H₆⁵⁺ as a trigonal prism: a two-sided bound from Temple's inequality, with the next level bounded by Sturmians

An electron moves around these fixed nuclei, with positions (x, y, z) in bohr:
  1: charge 1 at (0.404, 0, 0.35)
  2: charge 1 at (−0.202, 0.35, 0.35)
  3: charge 1 at (−0.202, −0.35, 0.35)
  4: charge 1 at (0.404, 0, −0.35)
  5: charge 1 at (−0.202, 0.35, −0.35)
  6: charge 1 at (−0.202, −0.35, −0.35)
E is the ground-state energy. In atomic units, without the constant repulsion between the nuclei, H = −∇²/2 + V, where V is the sum over the nuclei of −(charge)/(distance from the nucleus). Write Δ for ∇².
A variational calculation with many Gaussians gives E ≈ −6.936 (computed). It guides the search, but the proof does not rely on it. The task is to bound E from both sides, without a basis set. Proved bounds are rounded outwards at each step, and the window comes from the printed bounds.

Let E₁ be the next level among states that are even in y and z, as the lowest one is. On these states (H − E)(H − E₁) ≥ 0, as no level lies between. For a trial state with mean ⟨H⟩ < E₁ and variance σ² = ⟨H²⟩ − ⟨H⟩², that gives
  ⟨H⟩ − σ²/(E₁ − ⟨H⟩) ≤ E ≤ ⟨H⟩ (Temple's inequality).
E₁ may be replaced by a proved lower bound that is still above ⟨H⟩, but not by a variational estimate, which is too high. So first bound E₁ from below.

Let T = (k² − ∇²)/2. By the Birman–Schwinger principle, H has as many levels below −k²/2 as −kT⁻¹V has eigenvalues above k. For one nucleus of charge Z, that operator's eigenvalues are Z/n, and its eigenfunctions are the Sturmians of shell n, which are hydrogen-like orbitals that all have the exponent k. Keep the shells n ≤ N on each nucleus, and raise its other eigenvalues to Z/(N + 1). In the inner product ⟨f|T|g⟩, that gives
  −kT⁻¹V ≤ C + F,
where the number C is the sum of Z/(N + 1) over the nuclei, and F is the sum of Z(1/n − 1/(N + 1)) times the projection on each shell that is kept. F has finite rank, so its eigenvalues are those of a small matrix of the Sturmians' overlaps. These are polynomials times exponentials, such as (1 + kR) exp(−kR) for two 1s Sturmians a distance R apart. If C plus F's second largest eigenvalue on these states is at most k, then E₁ ≥ −k²/2. Here are the smallest such k, rounded up, as shells are added:
  N | size of the matrix | C | k | F's two largest eigenvalues | −k²/2, rounded down
  1 | 2 | 3.000 | 3.43 | 1.110, 0.426 | −5.9
  2 | 9 | 2.000 | 2.85 | 2.211, 0.847 | −4.1
One more step, not shown, raises the bound by less than 5% of its distance from the computed E, so it is not kept. At k = 2.85, the condition was verified in interval arithmetic, which proves E₁ ≥ −4.1.

Terms that are alike share a coefficient, and are written as sums:
  Σ is over all the nuclei
  Σ_K is over the pairs (1, 2), (1, 3), (2, 3), (4, 5), (4, 6) and (5, 6), 0.70 apart
  Σ_L is over the pairs (1, 4), (2, 5) and (3, 6), 0.70 apart
  Σ_M is over the pairs (1, 5), (1, 6), (2, 4), (2, 6), (3, 4) and (3, 5), 0.99 apart
  Σ_T is over the triples (1, 2, 3) and (4, 5, 6)
  Σ_U is over the triples (1, 2, 4), (1, 3, 4), (2, 1, 5), (2, 3, 5), (3, 1, 6), (3, 2, 6), (4, 5, 1), (4, 6, 1), (5, 4, 2), (5, 6, 2), (6, 4, 3) and (6, 5, 3)
Inside a sum, a, b and d are the electron's distances from the first, second and third nucleus. So |∇a| = 1 and Δa = 2/a, and c = ∇a·∇b is the cosine of the angle between the directions to the two nuclei. Also r² = x² + y² + z².

Now take ψ = P, with P a combination of Slater-like functions, so that Hψ = VP − ΔP/2. The variance is the mean square of Hψ/ψ − ⟨H⟩, the deviation of the local energy. The tables of regions show where that is large, but do not steer the search. Each round scans a fixed list of functions, with exponents and constants sized from the variational calculation, skipping any that are nearly combinations of those in use. Of the candidates that do not raise ⟨H⟩ too far, it keeps the one that gives the least σ². The others shown are sampled afterwards, favouring a low σ² or ⟨H⟩ but leaving out near-ties with the one kept. These rounds are only computed, and the last state is then treated rigorously.

Using the computed E, draw an exponent at random near 0.9√(−2E), and round it. Start with equal orbitals on all the nuclei, P = Σ(exp(−3.2a)).
Then ⟨H⟩ ≈ −6.74 and σ² ≈ 9.9. Temple's correction is about 9.9/2.6 ≈ 3.8.

Round 1. The variance comes from these regions:
  region | probability | share of σ² | mean deviation there
  within 0.2 of a nucleus | 12% | 84% | 5
  in between | 86% | 16% | −0.7
  over 1 from every nucleus | 2% | under 0.5% | 0.17
Some of the candidates have these Laplacians:
  f = Σ_L(exp(−1.6a − 1.6b)/(a + b)), Δf = Σ_L((−3.2/(a(a + b)) − 3.2/(b(a + b)) + 5.12(1 + c)/(a + b) − 2/(a(a + b)²) − 2/(b(a + b)²) + 6.4(1 + c)/(a + b)² + 4(1 + c)/(a + b)³) exp(−1.6a − 1.6b)).
  f = Σ_M((a − b) exp(−3.2a) + (b − a) exp(−3.2b)), Δf = Σ_M((2/a − 2/b − 12.8 + 6.4b/a + 10.24a − 10.24b + 6.4c) exp(−3.2a) + (−2/a + 2/b − 12.8 + 6.4a/b − 10.24a + 10.24b + 6.4c) exp(−3.2b)).
  f = exp(−3.2√(0.3 + r²)), Δf = (10.24r²/(0.3 + r²) + 3.2r²/((0.3 + r²)√(0.3 + r²)) − 9.6/√(0.3 + r²)) exp(−3.2√(0.3 + r²)).
  f = Σ_M(ab exp(−3a − 3b)), Δf = Σ_M((2a/b + 2b/a − 6a(2 + c) − 6b(2 + c) + 2c + 18ab(1 + c)) exp(−3a − 3b)).
With the coefficients that minimize σ² for each of the 83 candidates, the results include:
  function | its coefficient | ⟨H⟩ | σ²
  Σ_L(exp(−1.6a − 1.6b)/(a + b)) | −0.26 | −6.712 | 9.74
  Σ_T((a + b + d) exp(−1.1a − 1.1b − 1.1d)) | 4.0 | −6.722 | 1.23
  Σ_M((a − b) exp(−3.2a) + (b − a) exp(−3.2b)) | 0.29 | −6.931 | 0.100
  exp(−3.2√(0.3 + r²)) | 15 | −6.927 | 0.274
  Σ_U(exp(−1.1a − 1.1b − 1.1d)) | 4.7 | −6.931 | 0.0734
  Σ_M(ab exp(−3a − 3b)) | 15 | −6.922 | 0.365
Keep Σ_U(exp(−1.1a − 1.1b − 1.1d)). Rounded, P = Σ(exp(−3.2a)) + 5 Σ_U(exp(−1.1a − 1.1b − 1.1d)).
Then ⟨H⟩ ≈ −6.930 and σ² ≈ 0.074. Temple's correction is about 0.074/2.8 ≈ 0.026.

Round 2. The variance comes from these regions:
  region | probability | share of σ² | mean deviation there
  within 0.2 of a nucleus | 10% | 17% | 0.08
  in between | 88% | 82% | −0.01
  over 1 from every nucleus | 2% | 1% | 0.23
Some of the candidates have these Laplacians:
  f = Σ_K(b exp(−3.2a) + a exp(−3.2b)), Δf = Σ_K((2/b − 6.4b/a + 10.24b − 6.4c) exp(−3.2a) + (2/a − 6.4a/b + 10.24a − 6.4c) exp(−3.2b)).
  f = Σ_K((a² − b²) exp(−10a) + (b² − a²) exp(−10b)), Δf = Σ_K((−60a + 20b²/a + 100a² − 100b² + 40bc) exp(−10a) + (20a²/b − 60b − 100a² + 40ac + 100b²) exp(−10b)).
  f = Σ_K(ab exp(−3a − 3b)), Δf = Σ_K((2a/b + 2b/a − 6a(2 + c) − 6b(2 + c) + 2c + 18ab(1 + c)) exp(−3a − 3b)).
With the coefficients that minimize σ² for each of the 80 candidates, the results include:
  function | its coefficient | ⟨H⟩ | σ²
  Σ_L(exp(−3.2b)/(0.5 + a) + exp(−3.2a)/(0.5 + b)) | −0.58 | −6.9344 | 0.0202
  Σ_K(b exp(−3.2a) + a exp(−3.2b)) | no gain (meaning under about 1%)
  Σ_K((a² − b²) exp(−10a) + (b² − a²) exp(−10b)) | 0.13 | −6.9326 | 0.0560
  Σ_K(ab exp(−3a − 3b)) | 6.6 | −6.9354 | 0.0218
Keep Σ_L(exp(−3.2b)/(0.5 + a) + exp(−3.2a)/(0.5 + b)). Rounded, P = Σ(exp(−3.2a)) + 2.2 Σ_U(exp(−1.1a − 1.1b − 1.1d)) − 0.6 Σ_L(exp(−3.2b)/(0.5 + a) + exp(−3.2a)/(0.5 + b)).
Then ⟨H⟩ ≈ −6.9344 and σ² ≈ 0.021. Temple's correction is about 0.021/2.8 ≈ 0.0075.

Round 3. The variance comes from these regions:
  region | probability | share of σ² | mean deviation there
  within 0.2 of a nucleus | 9% | 9% | −0.08
  in between | 89% | 77% | within ±0.005
  over 1 from every nucleus | 2% | 14% | 0.36
Some of the candidates have these Laplacians:
  f = Σ_K(exp(−0.64a − 2.56b) + exp(−2.56a − 0.64b)), Δf = Σ_K((−1.28/a − 5.12/b + 0.4096(17 + 8c)) exp(−0.64a − 2.56b) + (−5.12/a − 1.28/b + 0.4096(17 + 8c)) exp(−2.56a − 0.64b)).
  f = Σ_L(exp(−3a − 3b)), Δf = Σ_L((−6/a − 6/b + 18 + 18c) exp(−3a − 3b)).
  f = z² exp(−3.2√(1 + r²))/(1 + r²), Δf = (2/(1 + r²) − 22.4z²/((1 + r²)√(1 + r²)) − 14z²/(1 + r²)² + 10.24r²z²/(1 + r²)² + 16r²z²/((1 + r²)²√(1 + r²)) + 8r²z²/(1 + r²)³) exp(−3.2√(1 + r²)).
  f = Σ_K((a + b) exp(−1.6a − 1.6b)), Δf = Σ_K((2/a − 3.2(a + b)/a + 2/b − 3.2(a + b)/b − 6.4(1 + c) + 5.12(1 + c)(a + b)) exp(−1.6a − 1.6b)).
  f = z² exp(−6√(0.3 + r²)), Δf = (2 + 36r²z²/(0.3 + r²) + 6r²z²/((0.3 + r²)√(0.3 + r²)) − 42z²/√(0.3 + r²)) exp(−6√(0.3 + r²)).
With the coefficients that minimize σ² for each of the 77 candidates, the results include:
  function | its coefficient | ⟨H⟩ | σ²
  Σ_K(exp(−0.64a − 2.56b) + exp(−2.56a − 0.64b)) | 0.93 | −6.9354 | 0.0125
  Σ_L(exp(−3a − 3b)) | 0.82 | −6.9343 | 0.0199
  z² exp(−3.2√(1 + r²))/(1 + r²) | 13 | −6.9346 | 0.0150
  Σ_K((a + b) exp(−1.6a − 1.6b)) | no gain
  z² exp(−6√(0.3 + r²)) | 49 | −6.9357 | 0.00853
Keep z² exp(−6√(0.3 + r²)). Rounded, P = Σ(exp(−3.2a)) + 2.7 Σ_U(exp(−1.1a − 1.1b − 1.1d)) − 0.5 Σ_L(exp(−3.2b)/(0.5 + a) + exp(−3.2a)/(0.5 + b)) + 50z² exp(−6√(0.3 + r²)).
Then ⟨H⟩ ≈ −6.9357 and σ² ≈ 0.0088. Temple's correction is about 0.0088/2.8 ≈ 0.0031.
One more round finds a smaller σ², but it is below the search's preset floor on σ², so that state is not kept, and the search stops.

For the last state kept, integration with interval arithmetic on boxes, with separate bounds at the nuclei and far away, gives −6.93595 ≤ ⟨H⟩ ≤ −6.93543 and σ² ≤ 0.00882. Temple's correction is at most 0.00882/2.83 ≤ 0.00312, which proves −6.93907 ≤ E ≤ −6.93543, a window of 0.0036.